Is there a gap in a qutrit chain with the moves 01 ↔ 02 and 10 ↔ 20?

Each site of an infinite chain has the states |0⟩, |1⟩, |2⟩, and H = Σhᵢ, where hᵢ acts on 2 consecutive sites as P₁ + P₂ + P₃, with orthogonal projectors on
P₁: 2|01⟩ − 3|02⟩
P₂: |10⟩ + 3|20⟩
P₃: the span of |11⟩, |12⟩
Bound Δ, the infimum of the positive spectrum over all finite defects and domain walls between zero-energy states.

All bounds are rounded outwards (lower ones down, upper ones up). The percentage width comes from the printed bounds.

The moves conserve the count N(1) + N(2). Up to period 3, the repeating patterns on which no term acts are 0 and 2.

Upper bounds. H maps a finite defect in such patterns only to other shapes and positions of it, and any positive level among these is at least Δ. A search of hundreds of defects for low levels gave these examples:
- …222 000… and …222 1 000… form a closed class, which stays in place. On it 10H = [[9,3], [3,1]]. Here there is 1 zero mode, and the next level is 1.
- …000 222… and …000 1 222… form a closed class, which stays in place. On it 13H = [[9,−6], [−6,17]]. Here the lowest level is (13 − 2√13)/13 ≤ 0.4453.
- …000 1 000… and …000 2 000… form a closed class, which stays in place. On it 130H = [[53,−21], [−21,207]]. Here the lowest level is (130 − 7√130)/130 ≤ 0.386060.

On 3 sites, h₁+h₂ splits the strings on which it acts into connected classes:
001 002 (and 2 more with this spectrum): [[4,−6], [−6,9]]/13, eigenvalues 0, 1
010 020: [[53,−21], [−21,207]]/130, characteristic polynomial 130x² − 260x + 81, eigenvalues 0.386, 1.61
011 021 (and 1 more with this spectrum): [[17,−6], [−6,9]]/13, characteristic polynomial 13x² − 26x + 9, eigenvalues (13 − 2√13)/13, (13 + 2√13)/13
101 102 201 202: [[53,−60,39,0], [−60,103,0,39], [39,0,157,−60], [0,39,−60,207]]/130, eigenvalues 0, 1 (×2), 2
110 120: [[11,3], [3,19]]/10, eigenvalues 1, 2
111 (and 1 more with this spectrum): 2
121 (and 3 more with this spectrum): 1

A short certificate, checked exactly, is M = {h₁,h₂} + ΣᵢΣ_P aᵢ(P) Pᵢ ≥ 0, where h = ΣP:
projector | a₁, a₂ | 1 − Σa
P₁ | 0.62, 0.01 | 0.37
P₂ | 0.01, 0.62 | 0.37
P₃ | 0.1, 0.53 | 0.37
The anticommutators have total weight 1 at distance 1, as in H², and farther terms commute and have products ≥ 0. So the translates of M add up to at most H² − 0.37H, and Δ ≥ 0.37. On each class of connected states on which a term acts, M is
001 002 (and 1 more with this spectrum): [[4,−6], [−6,9]]/1300, eigenvalues 0, 1/100
010 020: [[243,−1701], [−1701,12717]]/6500, eigenvalues 0.00234, 1.99
011 021 (and 1 more with this spectrum): [[1737,−972], [−972,558]]/1300, eigenvalues 0.00824, 1.76
101 102 201 202: eigenvalues 0, 1/100 (×2), 101/50
110 120: [[181,393], [393,1229]]/500, eigenvalues 1/10, 68/25
111 (and 1 more with this spectrum): 263/100
121 (and 1 more with this spectrum): 1/10
210 220: [[31,93], [93,279]]/500, eigenvalues 0, 31/50
211 (and 1 more with this spectrum): 53/100

Lower bounds. Let εₘ be the least nonzero level of m consecutive terms with open ends. Terms more than 1 apart commute, so their products are ≥ 0, and ‖h‖ ≤ 1. Squaring the block and adding its translates, as Knabe did, then gives Δ ≥ (mεₘ − 1)/(m − 1). Gosset and Mozgunov's weights j(m + 1 − j) on the terms give (ε₇ − 1/12) at m = 7. More flexibly, a semidefinite program makes Σᵢⱼhᵢhⱼ/(m − |i − j|) − γΣhᵢ/m + Y⊗1 − 1⊗Y ≥ 0 on the block, where Y acts on the excited states of m − 1 terms, within each class of strings that they connect. Over all translates Y cancels and only distant products are missing, so H² ≥ γH and Δ ≥ γ.
m | largest matrix | εₘ ≥ | in the class of | Knabe | Gosset–Mozgunov | unknowns in Y | γ | seconds
2 | 4 | 0.3860 | 010 | none | none | 4 | 0.386059 | 0.06
3 | 4 | 0.3860 | 0010 | 0.079 | 0.119 | – | not run | 0.03
4 | 8 | 0.3860 | 00010 | 0.181 | 0.221 | – | not run | 0.08
5 | 16 | 0.3860 | 000010 | 0.2325 | 0.265 | – | not run | 0.2
6 | 16 | 0.3860 | 0000010 | 0.2632 | 0.289 | – | not run | 0.5
7 | 32 | 0.3860 | 00000010 | 0.283 | 0.302 | – | not run | 1

What mattered at m = 2. Each version of that inequality is limited by a worst block state (uncertified), whose products at distance 0, 1, … add up to about the best γ, in units of its energy.
version | % of its energy in the leading parts of h | products by distance | γ
Y = 0 | P₁: 50, P₂: 50 | 1.000, −1.228 | none
full | P₁: 50, P₂: 50 | 1.000, −0.614 | 0.386059

So 0.386059 ≤ Δ ≤ 0.386060, a width of under 0.001% of the upper bound.